A ground-state bootstrap for a spin-½ chain with XXZ, ZXX and ZZZ terms

Each site n ∈ ℤ has a spin ½, with Pauli matrices Xₙ, Yₙ, Zₙ, and

H = Σₙ [XₙXₙ₊₁Zₙ₊₂ + ZₙXₙ₊₁Xₙ₊₂ − 0.5 ZₙZₙ₊₁Zₙ₊₂].

Without a trial state, bound ⟨XₙXₙ₊₁Zₙ₊₂⟩ and the energy per site, e, in every translation-invariant ground state.

Bounds are rounded outwards (lower ones down, upper ones up). Widths and percentages come from the printed bounds.

A ground state is stationary and no local operator A can lower its energy, so ⟨[H, A]⟩ = 0 and ⟨A†[H, A]⟩ ≥ 0. Here

[H, Xₙ] = 2i(Xₙ₋₂Xₙ₋₁Yₙ − 0.5Zₙ₋₂Zₙ₋₁Yₙ − 0.5Zₙ₋₁YₙZₙ₊₁ + YₙXₙ₊₁Xₙ₊₂ − 0.5YₙZₙ₊₁Zₙ₊₂),
[H, Yₙ] = 2i(−Xₙ₋₂Xₙ₋₁Xₙ + Zₙ₋₂Xₙ₋₁Zₙ + 0.5Zₙ₋₂Zₙ₋₁Xₙ + Xₙ₋₁ZₙZₙ₊₁ + 0.5Zₙ₋₁XₙZₙ₊₁ + Zₙ₋₁ZₙXₙ₊₁ − XₙXₙ₊₁Xₙ₊₂ + 0.5XₙZₙ₊₁Zₙ₊₂ + ZₙXₙ₊₁Zₙ₊₂),
[H, Zₙ] = 2i(−Zₙ₋₂Xₙ₋₁Yₙ − Xₙ₋₁YₙZₙ₊₁ − Zₙ₋₁YₙXₙ₊₁ − YₙXₙ₊₁Zₙ₊₂).

A semidefinite program over locally translation-invariant density matrices on three spins gives only ⟨XₙXₙ₊₁Zₙ₊₂⟩ ≤ 1. Each line adds one equation, or the real part of one inequality, rescaled and with its strings translated to the origin. It was picked for its gain and brevity, from up to 12 violated ones tried at that step. Its value at the previous optimum and the program's new bound follow. Any last steps that gained almost nothing are left out.
- A = 3X₁Z₂ − Z₁X₂: ⟨25X₁X₂Z₃ + 9Z₁X₂X₃ − 3Z₁Z₂Z₃⟩ ≤ 0 (was 25.00), and now ⟨XₙXₙ₊₁Zₙ₊₂⟩ ≤ 0.397.
- A = X₂ − 2iY₁Z₂: ⟨22X₁X₂Z₃ − 8X₁Z₂X₃ + 6Z₁X₂X₃ − 15Z₁Z₂Z₃⟩ ≤ 0 (was 0.60), and now ⟨XₙXₙ₊₁Zₙ₊₂⟩ ≤ 0.388.

Starting afresh from e ≤ 2.501:
- A = 3X₁X₂ − Z₁Z₂: ⟨20X₁X₂Z₃ + 12X₁Z₂X₃ + 20Z₁X₂X₃ − 9Z₁Z₂Z₃⟩ ≤ 0 (was 61.00), and now e ≤ 0.637.
- A = 2X₁X₂ + Z₁Z₂: ⟨5X₁X₂Z₃ − 4X₁Z₂X₃ + 5Z₁X₂X₃ − 2Z₁Z₂Z₃⟩ ≤ 0 (was 6.82), and now e ≤ 0.072.
- A = X₁Z₂ + Z₁X₂: ⟨5X₁X₂Z₃ + 5Z₁X₂X₃ − 7Z₁Z₂Z₃⟩ ≤ 0 (was 4.86), and now e ≤ 0.001.
No short condition was found that clearly improves ⟨XₙXₙ₊₁Zₙ₊₂⟩ ≥ −1.

The state may be averaged over complex conjugation and over the Pauli strings that commute with H, which settles many equations. With the remaining ones that fit the window (for single strings A within it), and the inequalities of all A on k adjacent spins, the bounds are as follows. Widths are those of e, relative to the estimate |e| ≈ 1.29873 from the trial state below.

spins | k | equations | ⟨XₙXₙ₊₁Zₙ₊₂⟩ | e | width / |e| | time
3 | 2 | 0 | −1 to 0.388 | −2.501 to 0.001 | 193% | 0.08 s
4 | 2 | 0 | −0.708 to 0.272 | −1.501 to 0.001 | 116% | 0.09 s
5 | 3 | 0 | −0.578 to −0.057 | −1.501 to −0.507 | 77% | 0.2 s
6 | 4 | 12 | −0.572 to −0.217 | −1.501 to −0.721 | 60% | 2 s
7 | 4 | 44 | −0.539 to −0.243 | −1.380 to −0.755 | 48% | 17 s

A matrix-product state of bond dimension 32 has ⟨XₙXₙ₊₁Zₙ₊₂⟩ = −0.4883 and proves e ≤ −1.29873. On seven spins:

conditions | ⟨XₙXₙ₊₁Zₙ₊₂⟩
equations only | −0.542 to 0.542
equations, k = 1 | −0.542 to 0.513
equations, k = 2 | −0.542 to 0.217
equations, k = 3 | −0.542 to −0.114
equations, k = 4 | −0.539 to −0.243
e ≤ −1.29873 only | −0.542 to −0.444
equations, k = 4, e ≤ −1.29873 | −0.533 to −0.457

The interval from commutators, of width 0.296, is 3.0 times wider than the one from the trial energy, of width 0.098. On seven spins positivity alone gives e ≥ −1.380, and commutators add nothing to these digits. Without a trial state, the best bounds are −0.539 ≤ ⟨XₙXₙ₊₁Zₙ₊₂⟩ ≤ −0.243 and −1.380 ≤ e ≤ −0.755. They come from the first table's row for seven spins. The programs' certificates are not printed.